80 bosons in a double well with attraction: bounds from sums of squares

80 bosons share two modes, with hopping 20 and on-site interaction U = −1. S_z is half the population difference, and a constant is dropped. On the 81 states of S = 40, with [S_x, S_y] = iS_z,
H = −S_z² − 40 S_x.
Bound the lowest eigenvalue E.

Bounds are rounded outwards (lower ones down, upper ones up). Gaps and percentages come from the printed numbers, unless stated otherwise.

A coherent state along the unit vector n has ⟨S_x²⟩ = 1580 n_x² + 20, so ⟨H⟩ = −1580 n_z² − 1600 n_x − 20. At n = (0.506, 0, √0.743964), E ≤ −2005.063. At the unrounded minimum the curvatures of ⟨H⟩/S are 58.747 and 79.000, so harmonic fluctuations would lower its −2005.0633 by (√79.000 − √58.747)²/4, to −2005.4376 (uncertified). With m the projection on the unrounded best n, the states m = 39 and 38 lie 68.9 and 137 above m = 40, and |⟨40|H|38⟩| ≈ 7.21. Mixing m ≥ 38 gives E ≤ −2005.4437, m ≥ 36 gives E ≤ −2005.4504 and m ≥ 32 gives E ≤ −2005.4506.

Berezin–Lieb. H is an integral over coherent-state projectors, which resolve the identity, of a function found by S_x → 41 n_x and S_x² → 41·41.5 n_x² − 20.5. So E is at least that function's minimum on the sphere. The function is −1701.5 n_z² − 1640 n_x + 20.5. Adding 1701.5 (n² − 1) and completing squares, E ≥ 20.5 − 1701.5 − 820²/1701.5 ≥ −2076.181.

Real squares. Adding 1 times the Casimir S_x² + S_y² + S_z² = 1640 gives H + 1640 = S_x² + S_y² − 40 S_x. Completing each square, E ≥ −1640 − 20² ≥ −2040.000. Equality would need the sharp values S_x = 20 and S_y = 0, against ΔS_y ΔS_z ≥ |⟨S_x⟩|/2 = 10.

Complex squares are positive too, and bring in the commutators:
A = 1.0001 S_x − 19.995, A†A = 1.00020001 S_x² − 39.993999 S_x + 399.800025,
B = 0.0001 S_z − 0.01 iS_y, B†B = 0.0001 S_y² + 0.00000001 S_z² − 0.000001 S_x.
With 1.0001 times the Casimir,
H + 1640.164 = 1.0001 S_x² + 1.0001 S_y² + 0.0001 S_z² − 40 S_x = A†A/1.0001 + B†B/0.0001 + r S_y² − 19.995²/1.0001,
where r = 1.0001 − 0.01²/0.0001 ≈ 0.00010 > 0. So E ≥ −1640.164 − 19.995²/1.0001 ≥ −2039.925.

Diagonalization gives E ≤ −2005.450660, which is about 0.387 below the best coherent state's −2005.0633. Gaps are shares of that 0.387. The ground state's unrounded moments give ⟨A†A/1.0001⟩ ≈ 17, ⟨B†B/0.0001⟩ ≈ 17 and ⟨r S_y²⟩ ≈ 0.0017. The harmonic estimate is too high by 3.4%. The best sums of squares of polynomials of degree d in the spin give these bounds, beside the (uncertified) moments of their dual solutions. Each row has its own certificate, which isn't printed, so d = 1 can beat the rounded squares above.
d | operators | E ≥ | gap | ⟨S_x²⟩ | ⟨S_y²⟩ | ⟨S_z²⟩ | ⟨S_x⟩ | time
1 | 4 | −2039.919379 | 8907% | 399.79 | 0.08 | 1240.13 | 19.99 | 30 ms
2 | 9 | −2005.514153 | 16% | 429.72 | 16.88 | 1193.39 | 20.30 | 70 ms
3 | 16 | −2005.450793 | 0.034% | 429.18 | 17.18 | 1193.64 | 20.30 | 0.2 s
4 | 25 | −2005.450662 | 0.00052% | 429.17 | 17.19 | 1193.64 | 20.30 | 0.7 s
exact | – | −2005.450661 | – | 429.17 | 17.19 | 1193.64 | 20.30 | –

For other spins, with the linear terms multiplied by S/40, the energy, that scale and each method's gap are below. The row S = 40 uses the figures above, and the others unrounded ones.
S | E ≤ | scale | Berezin–Lieb | real squares | d = 1 | d = 2
10 | −126.443 | 0.127 | 14499% | 6717% | 6660% | 68%
20 | −502.773 | 0.210 | 17124% | 8217% | 8179% | 34%
40 | −2005.450 | 0.387 | 18277% | 8927% | 8907% | 16%
80 | −8010.808 | 0.746 | 18829% | 9281% | 9270% | 8.0%